Proving the ground-state spin of a dimer of face-sharing t₂g ions with eight electrons as the crystal field varies

The cluster has six orbitals and eight electrons, with model parameters in eV:
- ion A: orbitals a, e and e′ at ε = 0; U = 2.5, J = 0.5
- ion B: orbitals a, e and e′ at ε = −2; U = 2.5, J = 0.5
Each atom has Σ εᵢnᵢ + U Σ nᵢ↑nᵢ↓, plus Kanamori's (U − 5J/2)nᵢnⱼ − 2J Sᵢ·Sⱼ + J(c†ᵢ↑c†ᵢ↓cⱼ↓cⱼ↑ + h.c.) for each pair of its orbitals. The hopping −t Σσ (c†ᵢσ cⱼσ + h.c.) has t = 1.4 for A(a)–B(a); t = −0.35 for A(e)–B(e) and A(e′)–B(e′).

Let H(λ) be this Hamiltonian with λ eV added to the levels of A(a) and B(a). E(S) is the finite model's lowest energy with eight electrons and total spin S. Which spin is lowest at each point of 2 ≤ λ ≤ 5?

Lower bounds are rounded down, intervals where the spin is proved are rounded inwards, and those that contain a crossing outwards. Percentages come from the printed intervals.

Values on a grid prove nothing in between, but each E is a minimum of functions linear in λ, and so is concave. It therefore lies above the chord through any two lower bounds, between their points, and below the straight line ⟨H(λ)⟩ of any one trial state, whose slope is that state's occupation of the raised orbitals. The lower bounds below come from verified Cholesky factorizations (the numbers of multiplets are 105 for S = 0 and 105 for S = 1; 0.09 s in all), and the lines from the lowest state at each point, rounded upwards.

λ | E(0) ≥ | line above E(0) | E(1) ≥ | line above E(1) | other spins ≥
2 | 10.8937 | 6.888 + 2.0029λ | 10.2908 | 6.2865 + 2.0023λ | 11.7877
3 | 11.8243 | 11.5851 + 0.0798λ | 11.6928 | 8.6542 + 1.013λ | 13.7877
3.14 | 11.8345 | 11.6242 + 0.067λ | 11.8346 | 8.6571 + 1.012λ | 14.0677
5 | 11.9011 | 11.7991 + 0.0205λ | 13.7095 | 8.6827 + 1.0054λ | 17.7877

The lines above E(0) from λ = 3.14 and 5 meet at λ ≈ 3.7613, at a height of 11.8762. The nearest rival chord, under E(1), is at 12.4609 there and clears both ends too, so S = 0 on that whole interval. Between λ = 5 and 3.14, the chord under E(1) minus the line 11.7991 + 0.0205λ above E(0) goes from 1.8079 to −0.02887, which gives S = 0 from 5 down to 3.170. The points were chosen one at a time, each near the middle of a long stretch that was still open. Using every interval's chords and the lines from its two ends, they decide this much:

point added | proved | share of the range left open
2 and 5 | S = 1 on (2, 2.36); S = 0 on (3.39, 5) | 34%
3 | S = 1 on (2, 3.134); S = 0 on (3.142, 5) | 0.27%
3.14 | S = 1 on (2, 3.1397); S = 0 on (3.14, 5) | 0.010%

The triplet and the singlet cross somewhere in 3.1397 ≤ λ ≤ 3.1400. At λ = 3.14 their lines' slopes are 1.012 and 0.067, so raising λ favours the singlet.